A spin-1 Coulomb problem with Rashba coupling, in an in-plane Zeeman field

In effective atomic units, H = ½p² + ½(S_xp_y − S_yp_x) − 0.1S_x − 1/r, with spin-1 matrices S. Enclose E, the second level with even parity under x → −x combined with 2S_x² − 1, in the 2D continuum.

Bounds are rounded outwards (lower ones down, upper ones up), and each ε up to which W ≥ 0 is proved is rounded down. Gaps and percentages come from the printed numbers.

Without the attraction, H₀ has the lowest band ½p² − √((½p_y − 0.1)² + (½p_x)²). At its minimum the spin lies along the field, and the energy is E₀ = −0.5²/2 − 0.1 = −0.225. Below, a label (m, spin) stands for its normalized projection on the mirror sector, so that m = 0 with +1 has the spinor (|+1⟩ + |−1⟩)/√2.

Giving 0.395p² to the attraction puts its second level in this sector, n = 1/2, at −2/0.79. Then the band of H₀ − 0.395p² starts at −0.5²/0.42 − 0.1 = −73/105. Together, E ≥ −3.227.

To prove E ≥ ε, show that H − ε has at most one negative eigenvalue. For a share t of the kinetic energy, write H − ε = [t(p² + λ²)/2 − 1/r] + W. The bracket is diagonal in the Sturmians, which are Coulomb functions with the common exponent λ and ⟨1/r⟩ = 1. Its entries are tλn − 1, with n = radial nodes + |m| + ½, so only the first few are negative. If W ≥ 0, then W ≥ WP(PWP)⁻¹PW for any projector P (Aronszajn), and with P on a few Sturmians that leaves a finite matrix. For one function φ, with w = ⟨s, Wφ⟩ on each Sturmian s, the determinant changes sign, so that one negative eigenvalue is lifted, if ⟨φ, Wφ⟩ + Σw²/(tλn − 1) < 0. Sturmians left out of a table have w = 0.

Take t = 0.76, λ = 2 and ε = −2.166. Then the band of H₀ − 0.38p² starts at −0.5²/0.48 − 0.1 = −149/240. That is at least ε + tλ²/2 = −0.646, so W ≥ 0. For the single Sturmian φ with n, m, spin = 1/2, 0, +1,
  Wφ = [0.24/r + 0.166 + ½(S_xp_y − S_yp_x) − 0.1S_x]φ.
The table has each operator's element between s and φ at λ = 1. By scaling, w is their sum with the weights 0.166/2 = 0.083, 0.5 and −0.1/2 = −0.05, plus 0.24 for s = φ.
s (n, m, spin) | overlap | S_xp_y − S_yp_x | S_x | w | tλn − 1 | w²/(tλn − 1)
1/2, 0, +1 | 1/2 | 0 | 0 | 0.28150 | −0.24 | −0.33018
1/2, 0, 0 | 0 | 0 | 1/2 | −0.025000 | −0.24 | −0.00260
3/2, 0, +1 | −1/2 | 0 | 0 | −0.041500 | 1.28 | 0.00135
3/2, 0, 0 | 0 | 0 | −1/2 | 0.025000 | 1.28 | 4.88e-4
3/2, 1, 0 | 0 | 1/2 | 0 | 0.25000 | 1.28 | 0.048828
The last column and ⟨φ, Wφ⟩ = 0.28150 add up to −6.1e-4 < 0. That lifts one of the two negative eigenvalues, so E ≥ −2.166.

A mixture φ = Σ c·s does better, at t = 0.74, λ = 2 and ε = −2.08. Then the band of H₀ − 0.37p² starts at −0.5²/0.52 − 0.1 = −151/260. That covers ε + tλ²/2 = −0.6. With ⟨X⟩ for ⟨s, Xφ⟩ at λ = 2,
  w = ⟨s, Wφ⟩ = 0.52·n·c + 0.08⟨1⟩ + 0.5⟨S_xp_y − S_yp_x⟩ − 0.1⟨S_x⟩.
s (n, m, spin) | c | ⟨1⟩ | ⟨S_xp_y − S_yp_x⟩ | ⟨S_x⟩ | w | tλn − 1 | w²/(tλn − 1)
1/2, 0, +1 | 10 | 2.500 | −0.5000 | −1.500 | 2.700 | −0.26 | −28.04
1/2, 0, 0 | −6 | −1.500 | 0.7071 | 2.500 | −1.576 | −0.26 | −9.553
3/2, 0, +1 | 0 | −2.500 | 0 | 1.500 | −0.3500 | 1.22 | 0.10
3/2, 0, 0 | 0 | 1.500 | 0 | −2.500 | 0.3700 | 1.22 | 0.11
3/2, 1, +1 | 0 | 0 | 0 | −0.5303 | 0.05303 | 1.22 | 0.0023
3/2, 1, 0 | −1 | −0.7500 | 5.000 | 0.5303 | 1.607 | 1.22 | 2.117
3/2, 1, −1 | 1 | 0.7500 | −4.243 | −0.5303 | −1.228 | 1.22 | 1.236
5/2, 0, +1 | 0 | 0 | 0.5000 | 0 | 0.2500 | 2.7 | 0.023
5/2, 0, 0 | 0 | 0 | −0.7071 | 0 | −0.3536 | 2.7 | 0.046
5/2, 1, +1 | 0 | 0 | 0 | 0.3062 | −0.03062 | 2.7 | 3.5e-4
5/2, 1, 0 | 0 | 0.4330 | 0 | −0.3062 | 0.06526 | 2.7 | 0.0016
5/2, 1, −1 | 0 | −0.4330 | 0 | 0.3062 | −0.06526 | 2.7 | 0.0016
5/2, 2, −1 | 0 | 0 | −1.2247 | 0 | −0.6124 | 2.7 | 0.14
Here Σ cw = 33.62 and the last column sums to −33.82. Their total is negative, so E ≥ −2.08.

Now P takes all Sturmians with n ≤ N. The upper bound is Rayleigh–Ritz's in the same shells, with its own λ, and both are checked in interval arithmetic.
N | functions | λ | t | lower | upper | gap/binding | seconds, given λ
1/2 | 2 | 2 | 0.75 | −2.124 | −1.90 | 0.12 | 0.01
3/2 | 7 | 2 | 0.74 | −2.0725 | −2.0652 | 0.0040 | 0.009
5/2 | 15 | 2 | 0.74 | −2.071083 | −2.070986 | 5.3e-5 | 0.01
9/2 | 40 | 2 | 0.74 | −2.071059707 | −2.071059672 | 1.9e-8 | 0.02
The binding energy obeys 1.846059672 ≤ E₀ − E ≤ 1.846059707, and relative gaps use its lower end. The earlier lower bounds fall short of the best upper one by 63% (shared kinetic energy), 5.1% (one-function projection) and 0.48% (mixture).

At N = 5/2 and λ = 2, a small t leaves more Sturmians with tλn < 1, and a large t makes W ≥ 0 fail sooner:
t | 1/(tλ) | W ≥ 0 is proved up to ε = | lower
0.07 | 7.14 | −0.375 | none found
0.2 | 2.50 | −0.657 | −2.0721
0.4 | 1.25 | −1.109 | −2.07123
0.74 | 0.676 | −2.061 | −2.071083
0.86 | 0.581 | −2.713 | −2.714

The best Ritz function's moments (uncertified) are ⟨1/r⟩ ≈ 4.00, ⟨r⟩ ≈ 0.501, ⟨S_xp_y − S_yp_x⟩ ≈ −0.629 and ⟨S_x⟩ ≈ −0.848. The weights of abs(m) = 0, 1 and 2 are 0.9446, 0.0541 and 0.0013.

Other levels, bounded the same way:
sector | level | lower | upper | level − E ≥ | ≤
odd mirror parity | 1 | −2.1280 | −2.1279 | −0.0570 | −0.0568
even mirror parity | 1 | −2.2968 | −2.2967 | −0.2258 | −0.2256

Varying a factor on the coupling:
factor | E₀ | binding at least | at most
0.3 | −0.11125 | 1.8056 | 1.8057
0.7 | −0.16125 | 1.8266 | 1.8267
1 | −0.225 | 1.8460 | 1.8461
1.4 | −0.345 | 1.8712 | 1.8713